Bounds on the spin states of a ligand-centred triangle of three spin-1 ions, with a hole

The cluster has eight orbitals and nine electrons, with model parameters in eV:
- ions A, B and C: orbitals d₁ and d₂ at ε = −8; U = 6, J = 1
- ligand L: orbitals x and y at ε = −6; U = 4, J = 1.2
Each atom has Σ εᵢnᵢ + U Σ nᵢ↑nᵢ↓, plus Kanamori's (U − 5J/2)nᵢnⱼ − 2J Sᵢ·Sⱼ + J(c†ᵢ↑c†ᵢ↓cⱼ↓cⱼ↑ + h.c.) for each pair of its orbitals. The hopping −t Σσ (c†ᵢσ cⱼσ + h.c.) has t = 1 for A(d₁)–L(x); t = −0.5 for B(d₁)–L(x) and C(d₁)–L(x); t = 0.87 for B(d₁)–L(y); t = −0.87 for C(d₁)–L(y).

E(S) is this finite model's lowest energy with total spin S, measured from −51 eV, the rounded minimum without hopping. Which spin is lowest, and how much of the Hilbert space does a proof need?

Bounds are rounded outwards (lower ones down, upper ones up, after a tiny safety margin that can shift even round values). Unless stated otherwise, differences and percentages come from the printed numbers.

Write n(s) for an atom with n electrons and spin s. The atomic multiplets used below are
- A, B and C: 1(1/2) at −8; 2(1) at −13; 2(0) at −11; 3(1/2) at −11
- L: 1(1/2) at −6; 2(1) at −11.6; 2(0) at −9.2 and −6.8; 3(1/2) at −12; 4(0) at −12

Sort the states of spin S into classes by the multiplet on each atom, merging classes that differ by a symmetry of the bond pattern. If a state's parts have lengths xₖ, then ⟨H⟩ ≥ Σ fₖxₖ² − 2Σ τₖₗxₖxₗ, where fₖ is class k's atomic energy and τₖₗ, for l < k, is the norm of the hopping between two classes. So this comparison matrix's lowest eigenvalue bounds E(S) from below. H also conserves the parity of the electron count in each of {A(d₁), B(d₁), C(d₁), L(x), L(y)}, A(d₂), B(d₂) and C(d₂), so each parity sector can have its own matrix, and E(S) is at least the least of their bounds. Numerically a lowest state lies in (even, odd, odd, odd) for S = 1/2 and 7/2. There the matrix has 25 classes for S = 1/2 and two classes for S = 7/2, of which the table lists the main ones.

class | A B C L | f | τ to earlier rows, S = 1/2 | τ to earlier rows, S = 7/2 | x² at the bound, S = 1/2 | true weight
1 | 2(1) 2(1) 2(1) 3(1/2) | 0 | – | – | 0.528 | 0.709
2 | 2(1) 2(1) 2(0) 3(1/2) | 2 | – | no such state | 0.083 | 0.015
3 | 3(1/2) 2(1) 2(1) 2(1) | 2.4 | 1.23 to 1, 0.869 to 2 | 1.23 to 1 | 0.172 | 0.135
4 | 2(1) 2(0) 2(0) 3(1/2) | 4 | – | no such state | 0.003 | 0.00006
5 | 3(1/2) 2(1) 2(0) 2(1) | 4.4 | 1.11 to 2, 1.07 to 4 | no such state | 0.015 | 0.003
6 | 3(1/2) 2(1) 2(1) 2(0) | 4.8 | 1.12 to 1, 0.502 to 2 | no such state | 0.042 | 0.037
7 | 2(1) 2(1) 1(1/2) 4(0) | 5 | 1.50 to 1, 0.710 to 2 | no such state | 0.056 | 0.058
8 | 3(1/2) 2(1) 2(0) 2(0) | 6.8 | 1.00 to 2, 0.710 to 4 | no such state | 0.006 | 0.0006
9 | 2(1) 2(0) 1(1/2) 4(0) | 7 | 1.33 to 2, 0.870 to 4 | no such state | 0.006 | 0.0002
10 | 3(1/2) 2(1) 1(1/2) 3(1/2) | 7 | 1.59 to 3, 0.710 to 5, 1.00 to 6, 1.42 to 7, 0.710 to 8, 1.00 to 9 | no such state | 0.041 | 0.017
11 | 3(1/2) 2(1) 2(1) 2(0) | 7.2 | 1.06 to 1, 0.502 to 2, 1.00 to 10 | no such state | 0.020 | 0.015
12 | 3(1/2) 2(0) 1(1/2) 3(1/2) | 9 | 1.23 to 5, 0.710 to 8, 1.00 to 9 | no such state | 0.002 | 0.0001
13 | 3(1/2) 2(1) 2(0) 2(0) | 9.2 | 0.939 to 2, 0.615 to 4, 0.710 to 10, 0.710 to 12 | no such state | 0.003 | 0.00007
14 | 3(1/2) 3(1/2) 2(1) 1(1/2) | 10 | 1.83 to 3, 0.870 to 5, 1.33 to 6, 0.869 to 8, 1.12 to 11, 0.794 to 13 | no such state | 0.017 | 0.009
the rest | … | … | … | … | 0.006 | 0.001

With their entries unrounded, the whole matrices' lowest eigenvalues are at least −1.715 and −0.519. Next, keep all states below a cut in f. Alone they give an upper bound. Keeping their coupling to the rest, whose own block is replaced by floors from its comparison matrix, gives a lower bound. For S = 1/2 the cuts keep 8, 56, 176, 942 and 1742 of 2352 states. The last row is a verified diagonalization, and the others took 57 s in all.

method | E(1/2) | E(3/2) | E(5/2) | E(7/2)
classes by charge alone | ≥ −2.258 | ≥ −2.138 | ≥ −1.694 | ≥ −0.519
classes by multiplet | ≥ −1.987 | ≥ −2.042 | ≥ −1.680 | ≥ −0.519
classes by multiplet and parity | ≥ −1.715 | ≥ −1.772 | ≥ −1.537 | ≥ −0.519
cut at 1 eV | [−1.715, 0.001] | [−1.772, 0.001] | [−1.537, 0.001] | [−0.519, 0.001]
cut at 3 eV | [−1.715, −0.517] | [−1.772, −0.518] | [−1.513, −0.518] | [−0.519, −0.518]
cut at 6 eV | [−1.715, −1.028] | [−1.670, −1.016] | [−1.241, −0.930] | [−0.519, −0.518]
cut at 10 eV | [−1.387, −1.258] | [−1.342, −1.241] | [−1.167, −1.118] | [−0.519, −0.518]
cut at 16 eV | [−1.356, −1.353] | [−1.331, −1.328] | [−1.167, −1.166] | [−0.519, −0.518]
all states | [−1.3556, −1.3555] | [−1.3308, −1.3307] | [−1.1664, −1.1663] | [−0.5187, −0.5186]

For S = 1/2 the multiplet bound in the sector shown misses the last row's upper end by 0.3595 eV, or 27% of |E(1/2)|, which measures the gain from hopping. Making the true state's couplings between classes all negative accounts for 0.1% of the unrounded slack; that part is interference around loops of classes. The ground state is a doublet, and the quartet is 24.7 to 24.9 meV higher. Given its upper bound, the rows down to the cut at 10 eV already exclude the other spins shown. Comparing the bounds by multiplet and parity with each other would wrongly favour S = 3/2.

With every hopping scaled, the bound by multiplet and parity and a numerical eigenvector give these brackets.

factor | E(1/2) | E(3/2) | E(5/2) | E(7/2) | width/|E(1/2)|
0.25 | [−0.0950, −0.0909] | [−0.0983, −0.0892] | [−0.097, −0.079] | [−0.03880, −0.03879] | 4.5%
0.5 | [−0.393, −0.358] | [−0.407, −0.351] | [−0.392, −0.311] | [−0.14850, −0.14849] | 9.8%
1.5 | [−3.934, −2.824] | [−4.014, −2.776] | [−3.191, −2.398] | [−1.00138, −1.00137] | 39%
2 | [−7.373, −4.605] | [−7.070, −4.539] | [−5.101, −3.853] | [−1.53774, −1.53773] | 60%